Ground-state bootstrap of a circuit of six Josephson junctions on three islands

Superconducting islands 1, 2 and 3 and the ground, 0, are joined by the junctions 1–0, 1–2 (area 0.5), 1–3 (flux phase π), 2–0, 2–3 (flux phase π) and 3–0. A junction of the default area, 1, has capacitance C and Josephson energy 2, in units of e²/2C. A further capacitance 0.5C joins 3–0. H = 4nᵀc⁻¹n + V, where c is the capacitance matrix in units of C, nⱼ = −i ∂/∂φⱼ counts Cooper pairs, with no cut-off, and
  V = −2 cos φ₁ − 2 cos φ₂ − 2 cos φ₃ + 2 cos(φ₁ − φ₃) − cos(φ₁ − φ₂) + 2 cos(φ₂ − φ₃).
Bound the ground energy E₀ on both sides.

Bounds, including derived ones, are rounded outwards (lower ones down, upper ones up). Gaps and growth factors come from the printed numbers.

Here c = [2.5, −0.5, −1; −0.5, 2.5, −1; −1, −1, 3.5], so the charging energy is (31n₁² + 22n₁n₂ + 24n₁n₃ + 31n₂² + 24n₂n₃ + 24n₃²)/15. The ground state is invariant under (φ₁, φ₂, φ₃) → (−φ₁, −φ₂, −φ₃) and (φ₁, φ₂) → (φ₂, φ₁). For an angle θ, write i[H, θ] = 2κm with [θ, m] = i, and V′ = i[m, V]. The stationarity of m sin tθ is the recursion 2κt⟨m cos tθ m⟩ = ⟨V′ sin tθ⟩ − ½κt³⟨cos tθ⟩. For instance, at t = 1:
  θ = φ₁: κ = 31/15, m = (31n₁ + 11n₂ + 12n₃)/31, V′ = (62 sin φ₁ + 22 sin φ₂ + 24 sin φ₃ − 38 sin(φ₁ − φ₃) + 20 sin(φ₁ − φ₂) + 2 sin(φ₂ − φ₃))/31
    ⟨m cos θ m⟩ = (930 − 961⟨cos φ₁⟩ + 300⟨cos φ₂⟩ − 570⟨cos φ₃⟩ − 930⟨cos 2φ₁⟩ − 330⟨cos(φ₁ + φ₂)⟩ − 360⟨cos(φ₁ + φ₃)⟩ + 360⟨cos(φ₁ − φ₃)⟩ + 330⟨cos(φ₁ − φ₂)⟩ + 570⟨cos(2φ₁ − φ₃)⟩ − 300⟨cos(2φ₁ − φ₂)⟩ − 30⟨cos(φ₁ + φ₂ − φ₃)⟩ + 30⟨cos(φ₁ − φ₂ + φ₃)⟩)/3844
  θ = φ₁ − φ₃: κ = 31/15, m = (19n₁ − n₂ − 12n₃)/31, V′ = (38 sin φ₁ − 2 sin φ₂ − 24 sin φ₃ − 62 sin(φ₁ − φ₃) + 20 sin(φ₁ − φ₂) − 22 sin(φ₂ − φ₃))/31
    ⟨m cos θ m⟩ = (−930 + 360⟨cos φ₁⟩ + 570⟨cos φ₃⟩ − 961⟨cos(φ₁ − φ₃)⟩ − 330⟨cos(φ₁ − φ₂)⟩ + 300⟨cos(φ₂ − φ₃)⟩ − 570⟨cos(2φ₁ − φ₃)⟩ + 30⟨cos(φ₁ + φ₂ − φ₃)⟩ − 360⟨cos(φ₁ − 2φ₃)⟩ − 30⟨cos(φ₁ − φ₂ − φ₃)⟩ + 930⟨cos(2φ₁ − 2φ₃)⟩ − 300⟨cos(2φ₁ − φ₂ − φ₃)⟩ + 330⟨cos(φ₁ + φ₂ − 2φ₃)⟩)/3844

For a real periodic F, H is the local energy ε = (H exp F)/exp F plus a positive form in the operators ∂ⱼ − ∂ⱼF. Take
  F = 0.46 cos φ₁ + 0.46 cos φ₂ + 0.34 cos φ₃ − 0.46 cos(φ₁ − φ₃) + 0.23 cos(φ₁ − φ₂) − 0.46 cos(φ₂ − φ₃)
  ∂₁F = −0.46 sin φ₁ + 0.46 sin(φ₁ − φ₃) − 0.23 sin(φ₁ − φ₂)
  ∂₂F = −0.46 sin φ₂ + 0.23 sin(φ₁ − φ₂) + 0.46 sin(φ₂ − φ₃)
  ∂₃F = −0.34 sin φ₃ − 0.46 sin(φ₁ − φ₃) − 0.46 sin(φ₂ − φ₃)
  ε = (−77822 − 79896 cos φ₁ − 79896 cos φ₂ − 68996 cos φ₃ + 16399 cos 2φ₁ + 11638 cos(φ₁ + φ₂) + 9384 cos(φ₁ + φ₃) + 79896 cos(φ₁ − φ₃) − 52276 cos(φ₁ − φ₂) + 16399 cos 2φ₂ + 9384 cos(φ₂ + φ₃) + 79896 cos(φ₂ − φ₃) + 6936 cos 2φ₃ − 20102 cos(2φ₁ − φ₃) + 10580 cos(2φ₁ − φ₂) + 2116 cos(φ₁ + φ₂ − φ₃) − 9384 cos(φ₁ − 2φ₃) − 1058 cos(φ₁ − φ₂ + φ₃) − 1058 cos(φ₁ − φ₂ − φ₃) + 10580 cos(φ₁ − 2φ₂) − 20102 cos(2φ₂ − φ₃) − 9384 cos(φ₂ − 2φ₃) + 16399 cos(2φ₁ − 2φ₃) − 10580 cos(2φ₁ − φ₂ − φ₃) + 5290 cos(2φ₁ − 2φ₂) + 11638 cos(φ₁ + φ₂ − 2φ₃) − 10580 cos(φ₁ − 2φ₂ + φ₃) + 16399 cos(2φ₂ − 2φ₃))/75000
A sum of squares proves ε ≥ −3.63, so E₀ ≥ −3.63.

At level L, an operator O combines products of up to L of V's exponentials, and of up to L − 1 with one nⱼ. Every state has ⟨O†O⟩ ≥ 0, and the ground state is stationary and has ⟨O†[H, O]⟩ ≥ 0 too. The least and greatest ⟨H⟩ that they allow bound E₀, by exactly checked semidefinite duals. The gap is from the lower bound to the best trial energy, relative to the energy gained from V, −E₀ ≈ 3.04.

L | operators | lower, from ⟨O†O⟩ alone | lower | upper | gap | seconds
1 | 16 | −3.65 | −3.48 | none | 0.14 | 0.1
2 | 94 | −3.100 | −3.053 | −1.47 | 0.0043 | 5

Trial states give E₀ ≤ −2.07 (a product state) and E₀ ≤ −3.040 (all |nⱼ| ≤ 9). With constraints left out at level 2:

restriction | lower | distance from the best trial energy grows by
no exponential multiplies an nⱼ | −3.17 | ×10
only multiples of one term's angle | −3.077 | ×2.8
no product of two exponentials | −3.136 | ×7.4
no new operator uses φ₁ − φ₂ | −3.068 | ×2.2
no new operator uses φ₃ | −3.063 | ×1.8

The constraints bound other means too. The last two columns are uncertified.

mean of | certified at level 2, with ⟨H⟩ ≤ the trial energy | an optimum of ⟨O†O⟩ ≥ 0 at level 1 | product state
cos φ₁ | [0.575, 0.628] | 0.59 | 0.72
cos(φ₁ − φ₂) | [0.624, 0.662] | 0.66 | 0.52
cos(φ₁ − φ₃) | [−0.628, −0.575] | −0.59 | −0.33
n₁² | [0.442, 0.492] | 0.35 | 0.38
n₁n₂ | [−0.116, −0.089] | −0.080 | 0 within 10⁻⁴
n₃² | [0.289, 0.362] | 0.23 | 0.12

O = 0.5 sin φ₁ + 0.5 sin φ₂ − sin φ₃ + 0.5 sin(φ₁ − φ₃) + 0.5 sin(φ₂ − φ₃) has zero mean, ⟨O[H, O]⟩ ≤ 2.97 and ⟨O²⟩ ≥ 2.327, so E₁ − E₀ ≤ 1.277 (diagonalization gives 1.046). With a flux phase of 0 on junction 2–3 instead, level 2 and a trial state put E₀ in [−3.3698, −3.3599], lower by at least 0.306. Second-order perturbation theory gives −5.31, which is provably too low.